Rydberg blockade on a king's graph with vacancies (15 atoms), at detuning Δ = 6

15 atoms sit on a square grid of spacing 1 (dots are empty):
  1  .  2  3
  4  5  6  7
  8  9 10 11
 12 13 14 15
A radius of 1.6 blockades 37 pairs. No such pair may be doubly excited. In units of half the Rabi frequency, H = −Σ σˣᵢ − Δk on the allowed configurations, where k counts excited atoms and Δ = 6. Bound the lowest energy E₀.

Bounds, including those on Hψ/ψ, ⟨k⟩ and the cliques' levels, are rounded outwards (lower ones down, upper ones up). Widths come from the printed bounds.

Keeping the blockade only inside the cliques {1,4,5}, {2,3,6,7}, {8,9,12,13}, {10,11,14,15} enlarges the space, which can only lower the energy. Each clique is then a superatom whose drive grows as √size, with lowest level −(6 + √(36 + 4×4))/2 > −6.606 and −(6 + √(36 + 4×3))/2 > −6.465, so E₀ ≥ −3×6.606 − 6.465 = −26.283.

Off-diagonal elements are ≤ 0, so E₀ ≥ min Hψ/ψ for any ψ > 0 (Barta). The N(k) configurations with k excitations leave at most F(k) atoms free to be excited. Take ψ = 1.65ᵏ. Then Hψ/ψ (last column) is lowest for an excited set that leaves the most free:
k | N | such a set | its free atoms | F | −k/1.65 − 6k − 1.65F ≥
0 | 1 | {} | {1…15} | 15 | −24.75
1 | 15 | {1} | {2,3,6…15} | 12 | −26.41
2 | 68 | {1,2} | {8…15} | 8 | −26.42
3 | 114 | {1,2,8} | {10,11,14,15} | 4 | −26.42
4 | 61 | {1,2,8,10} | {} | 0 | −26.43
So this ψ gives E₀ ≥ −26.43. From above, ψ = 2.8ᵏ weights the rows by N×7.84ᵏ ≈ 1, 118, 4180, 54,935, 230,459. The unrounded weights give ⟨k⟩ ≥ 3.780, so E₀ ≤ −(6 + 2/2.8)⟨k⟩ ≤ −25.38.

Now let ψ be any function of k. Barta gives E₀ ≥ −26.43 if every ratio r(k) = ψ(k+1)/ψ(k) has F(k)r(k) ≤ 26.43 − 6k − k/r(k−1). Rounding each down:
  r(0) = 26.43/15 → 1.762
  r(1) = (26.43 − 6 − 1/1.762)/12 → 1.655
  r(2) = (26.43 − 12 − 2/1.655)/8 → 1.652
  r(3) = (26.43 − 18 − 3/1.652)/4 → 1.653
and finally 26.43 − 24 − 4/1.653 ≈ 0.010 ≥ 0. This is a tridiagonal eigenproblem with squared off-diagonals (k+1)F(k) = 15, 24, 24, 16. Rayleigh's upper bound replaces F(k) by its mean (k+1)N(k+1)/N(k), giving 15, 2²×68/15 ≈ 18.1, 3²×114/68 ≈ 15.1, 4²×61/114 ≈ 8.56.

Or each excited atom brings its own factor:
atoms | neighbours | factor | true occupation ≈
1 | 1: {4,5} | 2.44 | 0.73
3 | 3: {2,6,7} | 1.65 | 0.39
12 | 12: {8,9,13} | 1.79 | 0.52
15 | 15: {10,11,14} | 1.65 | 0.55
2 | 2: {3,5,6,7} | 1.65 | 0.30
4 | 4: {1,5,8,9} | 1.98 | 0.18
7 | 7: {2,3,6,10,11} | 1.65 | 0.15
8 | 8: {4,5,9,12,13} | 1.53 | 0.19
11 | 11: {6,7,10,14,15} | 1.65 | 0.15
13 | 13: {8,9,10,12,14} | 1.79 | 0.16
14 | 14: {9,10,11,13,15} | 1.65 | 0.17
5 | 5: {1,2,4,6,8,9,10} | 1.98 | 0.04
6 | 6: {2,3,5,7,9,10,11} | 1.65 | 0.09
9 | 9: {4,5,6,8,10,12,13,14} | 1.53 | 0.06
10 | 10: {5,6,7,9,11,13,14,15} | 1.65 | 0.06
Of the 259 configurations, none is worse than the first of these three:
  {5,7,13,15} excited, none free: −24 − 1/1.98 − 2/1.65 − 1/1.79 ≥ −26.276
  {5,7,12,15} excited, none free: −24 − 1/1.98 − 2/1.65 − 1/1.79 ≥ −26.276
  {5,7,12,14} excited, none free: −24 − 1/1.98 − 2/1.65 − 1/1.79 ≥ −26.276
So E₀ ≥ −26.276, against −26.43 with one factor.

Barta's and Rayleigh's bounds, each optimized separately, with parameters counted after symmetry and widths relative to the 1.7223 that driving provably gains below −24:
  ψ(k), from the two tridiagonal eigenvalues (4 parameters): [−26.4222, −25.3870], 60%
  a factor per excited atom (15 parameters): [−26.2729, −25.6433], 37%
  × a function of k (18 parameters): [−26.2602, −25.6440], 36%
  × a factor per free atom (29 parameters, 0.2 s): [−25.8223, −25.7192], 6.0%
  × pair factors at distance 2 in the blockade graph (64 parameters, 0.2 s): [−25.7878, −25.7205], 3.9%
  eigenvector (all 259 configurations): [−25.7224, −25.7223]

Eigenvectors also give E₀ ≥ −24.7875 at Δ = 5.75 and −26.6616 at 6.25. By concavity in Δ, the ground state's ⟨k⟩ lies between 4(25.7223 − 24.7875) = 3.7392 and 4(26.6616 − 25.7223) = 3.7572. So a measurement finds one of the 61 maximum independent sets with probability ≥ ⟨k⟩ − 3 ≥ 0.7392 (numerically 0.77).